He₂³⁺ at a bond length of 8 in a trap, lowest πu state: finding a lower bound with a short, complete proof

An electron moves around two fixed nuclei on the z axis: A, of charge 2, at z = −4, and B, of charge 2, at z = 4. Its distances are a from A, b from B and r from the origin. A harmonic trap of frequency 0.6 is centred on the origin. E is the lowest level with angular momentum 1 about the z axis. In atomic units, without the constant Coulomb energy between A and B,
  H = −∇²/2 + V, with V = −2/a − 2/b + 9r²/50.
A large variational calculation gives a computed E, which guides the searches but is not used in the proofs. The task is to prove a lower bound without a basis set, and to find an upper bound.

Use the prolate spheroidal coordinates λ = (a + b)/8 and μ = (a − b)/8, and let p = λ² − μ², so that λ ≥ 1, −1 ≤ μ ≤ 1 and V = 72(−1 + λ² + μ²)/25 − λ/p. The lowest state is unique and has no nodes beyond those that its symmetry forces, so it is χ times a function of λ and μ that is even in μ, where χ = x + iy. As ∇²χ = 0, ∇²(χf) = χΔf, where Δf = ∇²f + 2∇χ·∇f/χ. Then
  |∇λ|² = (λ² − 1)/(16p), |∇μ|² = (1 − μ²)/(16p), ∇λ·∇μ = 0, Δλ = λ/(4p), Δμ = −μ/(4p).

The local energy of φ = χ exp(−S) is
  W = Hφ/φ = V + ΔS/2 − |∇S|²/2.
For any state ψ of this form, integration by parts gives ⟨ψ|H − W|ψ⟩ = ∫|∇ψ − ψ∇φ/φ|²/2 ≥ 0, so E ≥ inf W (Barta's inequality). Here S must be finite inside the region. It may have cusps, but no kink across a surface, which would add a delta function to W. To be checked by hand, the proof must be short, so allow at most 25 terms in the numerator of W minus a constant, as one fraction in λ and μ. Limits are for ε → 0⁺. Proved bounds are rounded outwards.

A beam search adds simple terms to S one at a time, within that limit, with constants sized from the variational calculation. At each step it keeps up to three forms of S, judged by their gap to the computed E and the length of the numerator, and in all it tries about 120. The steps below retrace the start of the winning form, and show in hindsight that all but the last fall short of the final bound. Each new term is compared with others that are picked afterwards, from those that do clearly worse, or from the best few of those that are too long for the search.

Start with S = αλ, for which
  W = −α²(λ² − 1)/(32p) + 72(−1 + λ² + μ²)/25 + (α − 8)λ/(8p).
A search over simple configurations finds one that bounds inf W from above.
  At λ = 1.1, μ = 0 (in the midplane), W is W₁ = −21α²/3872 + 5α/44 − 2092/6875.
So inf W ≤ W₁, which is concave. Whatever the coefficients, that is at most 0.3.

Some candidates for a term βf, with all the coefficients optimized (computed):
  f | terms in the numerator | best β | inf W
  1/(2 + λ + μ) + 1/(2 + λ − μ) | 48 | 11 | 0.335
  λ² | 7 | 4.5 | 0.333
  μ² | 6 | 1.1 | 0.346
  ln(2 + λ² − μ²) | 20 | −2.2 | 0.322
  ln(3 − μ²) | 14 | −2.2 | 0.327
Another candidate within the limit, ln(0.1 + λ²μ²), does better at this step. But the winning form has f = μ², for which Δf = (1 − 5μ²)/(8p), so that S = αλ + βμ² and
  W = β(1 − μ²)/(16p) − α²(λ² − 1)/(32p) + 72(−1 + λ² + μ²)/25 + (α − 8)λ/(8p) − βμ²/(4p) − β²μ²(1 − μ²)/(8p).
A search over simple configurations finds a few that bound inf W from above.
  At λ = 1, μ = 1 − ε (at B), εW tends to C₁ = α/16 − β/8 − 1/2, which must not be negative.
  At λ = 1.1, μ = 0 (in the midplane), W is W₁ = −21α²/3872 + 5α/44 + 25β/484 − 2092/6875.
So inf W ≤ W₁ + 50C₁/121 = −21α²/3872 + 135α/968 − 38637/75625, which is concave. Whatever the coefficients, that is at most 0.39.

Some candidates for a term γf, with all the coefficients optimized (computed):
  f | terms in the numerator | best γ | inf W
  μ⁴ | 8 | −1.4 | 0.485
  λ² | 7 | 4.6 | 0.401
  1/(0.5 + λ + μ) + 1/(0.5 + λ − μ) | 49 | −0.27 | 0.349
  ln(0.5 + λ + μ) + ln(0.5 + λ − μ) | 25 | no gain (meaning under about 1% of what is left to gain)
  ln(1.5 + μ) + ln(1.5 − μ) | 14 | 8.3 | 0.491
  ln(1.5 − μ²) | 14 | 2.4 | 0.494
The winning form has f = ln(1.5 − μ²), for which Δf = (2(5μ² − 1)/(1.5 − μ²) + 4(μ⁴ − μ²)/(1.5 − μ²)²)/(16p), so that S = αλ + βμ² + γ ln(1.5 − μ²).
The winning form has one more term, λ², which raises inf W to about 0.5445 (computed). But no short proof is found beyond this step, so stop here.
This step's optimum has α ≈ 10.9, β ≈ 5.53 and γ ≈ 2.35. To leave room to round the coefficients, aim for E ≥ 0.49. No short proof of that is found, so settle for E ≥ 0.47. The best bound proved along the way is E ≥ 0.543, with S = 21λ/20 + 11μ²/2 + 9 ln(1.5 − μ²)/4 + 93λ²/20, but its proof is not short enough to check by hand.

Round the coefficients to fractions one at a time, optimizing the rest again. Repeat with larger denominators, and keep the shortest proof found. With S = 11λ + 5.5μ² + 2.5 ln(1.5 − μ²),
  p(V − 0.47) = −λ − 3.35λ² + 2.88λ⁴ + 3.35μ² − 2.88μ⁴
  pΔS/2 = 1.375λ + 0.34375(1 − μ²) − 1.375μ² − 0.15625(1 − μ²)/(1.5 − μ²) + 0.625μ²/(1.5 − μ²) − 0.3125μ²(1 − μ²)/(1.5 − μ²)²
  p|∇S|²/2 = 3.78125(λ² − 1) + 0.03125(1 − μ²)(11μ − 5μ/(1.5 − μ²))²
The variables separate, as p(W − 0.47) = F + G with
  F = 3.78125 + 0.375λ − 7.13125λ² + 2.88λ⁴
  G = 0.34375 − 2.15μ² + 0.90125μ⁴ − 0.15625/(1.5 − μ²) + 4.21875μ²/(1.5 − μ²) − 3.4375μ⁴/(1.5 − μ²) − 1.09375μ²/(1.5 − μ²)² + 1.09375μ⁴/(1.5 − μ²)²
Numerically, F is lowest near λ = 1.10, at −0.218, and G near μ = 0.00, at 0.240. As p > 0, it is enough to prove F ≥ −0.23 and G ≥ 0.23.
Clearing the denominators of F,
  N = 800(0.23 + F) = 3209 + 300λ − 5705λ² + 2304λ⁴
Put λ = 1 + v, with v ≥ 0. Then
  N = 108 − 1894v + 8119v² + 9216v³ + 2304v⁴
Rounding each coefficient down gives N ≥ 2Q, where
  Q = 54 − 950v + 4055v² + 4605v³ + 1150v⁴
    Its terms come closest to cancelling near v = 0.1, so try simple squares, including some that are small there, and choose among them by linear programming:
    = 2(1 − 9v)²(27 + 10v) + 2v + 41v² + 2985v³ + 1150v⁴
Clearing the denominators of G,
  M = 800(3 − 2μ²)²(G − 0.23) = 69 + 678μ² + 993μ⁴ − 4532μ⁶ + 2884μ⁸
Using the symmetry, take 0 ≤ μ ≤ 1. Then rounding each coefficient down gives M ≥ R, where
  R = 69 + 678μ² + 993μ⁴ − 4540μ⁶ + 2880μ⁸ = 30μ²(4 − 5μ⁴)² + 960μ⁴(1 − μ²)³ + 66(1 − μ⁶) + 197μ²(1 − μ⁴)² + 3 + μ² + 33μ⁴ + 13μ¹⁰
In the final forms, every term is a product of squares and of factors that are nonnegative in the allowed ranges, so W ≥ 0.47 everywhere, and E ≥ 0.47.

For an upper bound, try ψ = χP exp(−S), with S = αλ and P a polynomial. With the parameters optimized (computed), a constant polynomial gives 0.7377. Add up to three more terms, one at a time, for as long as each closes at least 5% of the gap to the computed E and leaves the working short.
For the first of them, eight candidates are tried. The best, and a few of those that do clearly worse, would give:
  λμ²: 0.5851
  λ²: 0.7345
  μ²: 0.5829
  λ²μ²: 0.5924
Keep μ².
The other seven are tried for the next term, and are listed in the same way:
  (1 − μ²)(λ² − 1): 0.5817
  λ³: 0.5826
  λ: 0.5829
  λ²μ²: 0.5829
  μ⁴: 0.5530
Keep μ⁴.
The other six are tried for the next term, and are listed in the same way:
  λ: 0.5530
  λ²: 0.5530
  (1 − μ²)(λ² − 1): 0.5526
Keep (1 − μ²)(λ² − 1).

Take S = 21λ/2 and P = 10 − 27μ² + 20μ⁴ − 4(1 − μ²)(λ² − 1). By the variational principle E ≤ ⟨WP² + |∇P|²/2⟩/⟨P²⟩, where ⟨X⟩ is the mean of X with weight |χ|² exp(−2S). Here
  W = V + ΔS/2 − |∇S|²/2 = 441/(128p) − 72/25 + 5λ/(16p) − 441λ²/(128p) + 72λ²/25 + 72μ²/25
  P² = 196 − 112λ² − 868μ² + 16λ⁴ + 360λ²μ² + 1521μ⁴ − 32λ⁴μ² − 408λ²μ⁴ − 1240μ⁶ + 16λ⁴μ⁴ + 160λ²μ⁶ + 400μ⁸
  |∇P|²/2 = (2(961μ² − 3441μ⁴ + 4080μ⁶ − 1600μ⁸) − 16λ²(2 + 27μ² − 69μ⁴ + 40μ⁶) + 32λ⁴(1 − μ²))/(16p)
The volume element times |χ|² is proportional to (1 − μ²)(λ² − 1)(λ² − μ²), with μ from 0 to 1 and λ from 1 to ∞. Every integrand is then a polynomial times exp(−kλ), and the integrals Aₙ of λⁿ exp(−kλ) obey Aₙ = A₀ + nAₙ₋₁/k.
With the exact means, ⟨P²⟩ ≈ 45.429 and ⟨WP² + |∇P|²/2⟩ ≈ 25.107, which proves E ≤ 0.5527.

Together, 0.47 ≤ E ≤ 0.5527, a window of 0.0827.